Two-electron density-matrix bounds for HSBr, (10e, 7o)

The model geometry is Cs, with these bond lengths in Å: S–Br 2.21; S–H 1.35. Angle: H–S–Br 95°. H is the Coulomb Hamiltonian of 10 electrons in the 7 natural orbitals of a ¹A′ CASSCF/cc-pVDZ solution, with 21 inner orbitals (16 a′, 5 a″) kept full. This finite model is defined by its integrals in double precision, and its lower bounds say nothing about the continuum.

Orbitals (Cs labels; main atomic weights):
1 (a″): π(S–Br); Br 4p 75%, S 3p 25%
2 (a″): π*(S–Br); S 3p 75%, Br 4p 25%
3 (a′): on S; S 3s 86%
4 (a′): σ(S–H); S 3p 59%, H 1s 39%
5 (a′): σ(S–Br); Br 4p 53%, S 3p 45%
6 (a′): σ*(S–Br); S 3p 51%, Br 4p 41%
7 (a′): σ*(S–H); H 1s 51%, S 3p 36%

The determinant Φ with occupations |2222200⟩ lies at −2970.4891 hartree. E is H's lowest singlet eigenvalue, in millihartree (mEh) from there, and −E will be called the correlation energy. How closely does each positivity condition bound E, and what does it forbid?

Energy bounds are rounded outwards (lower ones down, upper ones up). The gaps and percentages that follow come from the printed numbers, and are rounded down where marked ≥.

⟨H⟩ is linear in the one- and two-electron density matrices (the moments), so its minimum under conditions that every state obeys is a lower bound, here certified in interval arithmetic. The minimizing moments are called the optimum. With annihilators a, occupations n = a†a and their total N, ⟨B†B⟩ ≥ 0 for any linear combination B of monomials aa (D), a†a† (Q) or a†a (G). For aaa (T1) or a†aa (T2), the three-electron terms cancel in ⟨B†B + BB†⟩ ≥ 0. The moments are spin-invariant, and obey the sum rules ⟨X(N − 10)⟩ = ⟨XS_z⟩ = 0 for X = 1 or a†a. So the 10 electrons form 15 singlet and 30 triplet pairs, and the 4 holes 3 and 3. The 365 distinct moments fill blocks of these sizes.
operators | A′ | A″
D, Q, spin 0 | 18 | 10
D, Q, spin 1 | 11 | 10
G, spin 0 | 29 | 20
G, spin 1 | 29 | 20
T1, spin 1/2 | 60 | 52
T1, spin 3/2 | 15 | 20
T2, spin 1/2 | 185 | 158
T2, spin 3/2 | 75 | 72

H couples Φ by V = 112 mEh to a function with occupations |2222020⟩ that lies Δ = 723 above it, so those two alone reach about Δ/2 − √(V² + Δ²/4) = −17. Full CI (106 ¹A′ functions) gives a state Ψ with the leading weights |2222200⟩ 0.962, |2222020⟩ 0.021, |2220202⟩ 0.011, |2202220⟩ 0.0011, |2212111⟩ 0.00076, |2022220⟩ 0.00067 and occupations 1.999, 1.998, 1.996, 1.975, 1.956, 0.049, 0.027. Ψ proves E ≤ −39.0715 and is numerically exact, so a lower bound's gap to that is its own slack. Among cheaper upper bounds, CISD (38 functions) gives −38.33 and CISDT (78 functions) gives −38.40.

In the ladder, Pauli caps each spin orbital at one electron. An eigenvalue is the least value of a condition's mean square over B with coefficients of norm 1, and the last column has those below −10⁻⁵ of the next two conditions, at each optimum.
conditions | E ≥ | gap | gap over −E | seconds | eigenvalues
D | −5623 | 5583.9285 | 14292% | 0.08 | Q −4.0, G −20
D+Pauli | −3723 | 3683.9285 | 9429% | 0.07 | Q −1.0, G −6.9
DQ | −68.4 | 29.3285 | 75% | 0.1 | G −0.16, T1 −0.068
DG | −58.40 | 19.3285 | 49% | 0.2 | Q −0.092, T1 −0.073
DQG | −40.919 | 1.8475 | 4.7% | 0.2 | T1 −0.0021, T2 −0.0043
DQG+T1 | −40.131 | 1.0595 | 2.7% | 0.4 | T2 −0.0016
DQG+T2 | −39.0831 | 0.0116 | 0.030% | 2.4 | –
DQG+T1+T2 | −39.0830 | 0.0115 | 0.029% | 2.5 | –

D alone lets orbital 5 [σ(S–Br)] hold 4.16 electrons, and Pauli closes 34% of the D gap.

The D+Pauli optimum violates Q, for example on orbitals 4 [σ(S–H)] and 5 [σ(S–Br)]. For B = a†₄↑a†₅↓, B†B = (1−n₄↑)(1−n₅↓) = 1 − n₄↑ − n₅↓ + n₄↑n₅↓ has the mean 0.001 in Ψ, but −0.783 in that optimum. In all, Q closes 99.2% of the D+Pauli gap. Imposing this inequality alone gives E ≥ −3708, or 0.4% of the gain from Q. All of Q on these 2 orbitals gives E ≥ −3687, or 1.0% of that gain.

The DQ optimum violates G, for example on orbitals 4 [σ(S–H)], 5 [σ(S–Br)], 6 [σ*(S–Br)] and 7 [σ*(S–H)]. Take B₁ = a†₆↑a₅↑, B₂ = a†₅↓a₆↓ and B₃ = a†₄↑a₇↑.
rounded mean of | Ψ | DQ
B₁†B₁ = n₅↑(1−n₆↑) = n₅↑ − n₅↑n₆↑ | 0.975 | 0.968
B₂†B₂ = (1−n₅↓)n₆↓ = n₆↓ − n₅↓n₆↓ | 0.022 | 0.026
B₃†B₃ = (1−n₄↑)n₇↑ = n₇↑ − n₄↑n₇↑ | 0.012 | 0.025
B₁†B₂ = a†₅↑a₆↑a†₅↓a₆↓ = a†₅↑a†₅↓a₆↓a₆↑ | −0.144 | −0.185
B₁†B₃ = a†₅↑a₆↑a†₄↑a₇↑ = −a†₄↑a†₅↑a₇↑a₆↑ | 0.008 | 0.152
B₂†B₃ = a†₆↓a₅↓a†₄↑a₇↑ = −a†₄↑a†₆↓a₇↑a₅↓ | −0.002 | 0.000
For B = B₁ + 2B₂ − 2B₃, the last column gives ⟨B†B⟩ = 0.968 + 4×0.026 + 4×0.025 − 4×0.185 − 4×0.152 − 8×0.000 = −0.176, against 0.519 in Ψ. In all, G closes 94% of the DQ gap. Imposing this 3×3 block alone gives E ≥ −58.36, or 37% of the gain from G. All of G on these 4 orbitals gives E ≥ −46.35, or 80% of that gain.

The DG optimum violates Q, for example on orbitals 1 [π(S–Br)] and 2 [π*(S–Br)]. For B = a†₁↑a†₂↑, B†B = (1−n₁↑)(1−n₂↑) = 1 − n₁↑ − n₂↑ + n₁↑n₂↑ has the rounded mean 0.000 in Ψ, but −0.017 in that optimum. In all, Q closes 90% of the DG gap. Imposing this inequality alone gives E ≥ −55.17, or 18% of the gain from Q. All of Q on these 2 orbitals gives E ≥ −54.69, or 21% of that gain.

The DQG optimum violates T1, for example on orbitals 4 [σ(S–H)], 5 [σ(S–Br)], 6 [σ*(S–Br)] and 7 [σ*(S–H)]. Take B₁ = a₆↑a₄↓a₄↑, B₂ = a₇↑a₅↑a₄↓ and B₃ = a₇↑a₅↓a₄↑ (braces are anticommutators).
rounded mean of | Ψ | DQG
{B₁†, B₁} = n₄↑n₄↓n₆↑ + (1−n₄↑)(1−n₄↓)(1−n₆↑) = 1 − n₄↑ − n₄↓ − n₆↑ + n₄↑n₄↓ + n₄↑n₆↑ + n₄↓n₆↑ | 0.0349 | 0.0328
{B₂†, B₂} = n₄↓n₅↑n₇↑ + (1−n₄↓)(1−n₅↑)(1−n₇↑) | 0.0014 | 0.0009
{B₃†, B₃} = n₄↑n₅↓n₇↑ + (1−n₄↑)(1−n₅↓)(1−n₇↑) | 0.0011 | 0.0009
{B₁†, B₂} = −[n₄↓ + (1−n₄↓)]a†₄↑a†₆↑a₇↑a₅↑ = −a†₄↑a†₆↑a₇↑a₅↑ | −0.0038 | −0.0059
{B₁†, B₃} = [n₄↑ + (1−n₄↑)]a†₄↓a†₆↑a₇↑a₅↓ = a†₄↓a†₆↑a₇↑a₅↓ | 0.0017 | 0.0050
{B₂†, B₃} = [n₇↑ + (1−n₇↑)]a†₄↓a†₅↑a₅↓a₄↑ = a†₄↓a†₅↑a₅↓a₄↑ | −0.0002 | −0.0001
For B = B₁ + 3B₂ − 2B₃, the last column gives ⟨B†B + BB†⟩ = 0.0328 + 9×0.0009 + 4×0.0009 − 6×0.0059 − 4×0.0050 + 12×0.0001 = −0.0097, against 0.0247 in Ψ. In all, T1 closes 43% of the DQG gap. Imposing this 3×3 block alone gives E ≥ −40.873, or 5.8% of the gain from T1. All of T1 on these 4 orbitals gives E ≥ −40.810, or 14% of that gain.

The DQG optimum violates T2, for example on orbitals 4 [σ(S–H)], 5 [σ(S–Br)], 6 [σ*(S–Br)] and 7 [σ*(S–H)]. Take B₁ = a†₄↓a₇↑a₅↑ and B₂ = a†₄↓a₆↑a₄↑.
rounded mean of | Ψ | DQG
{B₁†, B₁} = (1−n₄↓)n₅↑n₇↑ + n₄↓(1−n₅↑)(1−n₇↑) = n₄↓ − n₄↓n₅↑ − n₄↓n₇↑ + n₅↑n₇↑ | 0.0327 | 0.0313
{B₂†, B₂} = n₄↑(1−n₄↓)n₆↑ + (1−n₄↑)n₄↓(1−n₆↑) | 0.0007 | 0.0004
{B₁†, B₂} = [(1−n₄↓) + n₄↓]a†₅↑a†₇↑a₆↑a₄↑ = a†₅↑a†₇↑a₆↑a₄↑ | 0.0038 | 0.0059
In the last column the cross term's size exceeds the Cauchy–Schwarz limit √(0.0313×0.0004) = 0.0035. For B = B₁ − 4B₂, ⟨B†B + BB†⟩ = 0.0313 + 16×0.0004 − 8×0.0059 = −0.0095, against 0.0135 in Ψ. In all, T2 closes 99.4% of the DQG gap. Imposing this 2×2 block alone gives E ≥ −40.826, or 5.1% of the gain from T2. All of T2 on these 4 orbitals gives E ≥ −40.401, or 28% of that gain.

The DQG+T1 optimum violates T2, for example on orbitals 6 [σ*(S–Br)] and 7 [σ*(S–H)]. For B = a†₇↓a₇↑a₆↑, {B†, B} = n₆↑n₇↑(1−n₇↓) + (1−n₆↑)(1−n₇↑)n₇↓ = n₇↓ + n₆↑n₇↑ − n₆↑n₇↓ − n₇↑n₇↓ has the mean 0.00016 in Ψ, but −0.00017 in that optimum. In all, T2 closes 99% of the DQG+T1 gap. Imposing this inequality alone gives E ≥ −40.107, or 2.3% of the gain from T2. All of T2 on these 2 orbitals gives E ≥ −40.104, or 2.6% of that gain.

The optima's moments, here and above, are uncertified. In this selection, n with no arrow counts both spins.
rounded mean of | Ψ | DQG+T1+T2 | DQG+T1 | DQG | DQ
n₁ | 1.999 | 1.999 | 1.999 | 1.999 | 2.000
n₂ | 1.998 | 1.998 | 1.997 | 1.997 | 1.997
n₃ | 1.996 | 1.996 | 1.995 | 1.994 | 1.992
n₄ | 1.975 | 1.975 | 1.975 | 1.973 | 1.947
n₅ | 1.956 | 1.956 | 1.955 | 1.954 | 1.947
n₆ | 0.049 | 0.049 | 0.052 | 0.053 | 0.064
n₇ | 0.027 | 0.027 | 0.028 | 0.028 | 0.053
a†₆↑a†₆↓a₅↓a₅↑ | −0.144 | −0.144 | −0.144 | −0.145 | −0.185
a†₇↑a†₇↓a₄↓a₄↑ | −0.106 | −0.106 | −0.107 | −0.108 | −0.187
a†₆↑a†₆↓a₃↓a₃↑ | −0.033 | −0.033 | −0.036 | −0.038 | −0.054

So −39.0830 ≤ E ≤ −39.0715. CISD provably holds at least 38.33/40.919 ≥ 93.6% of the correlation energy by DQG, and 38.33/39.0830 ≥ 98.0% by DQG+T1+T2.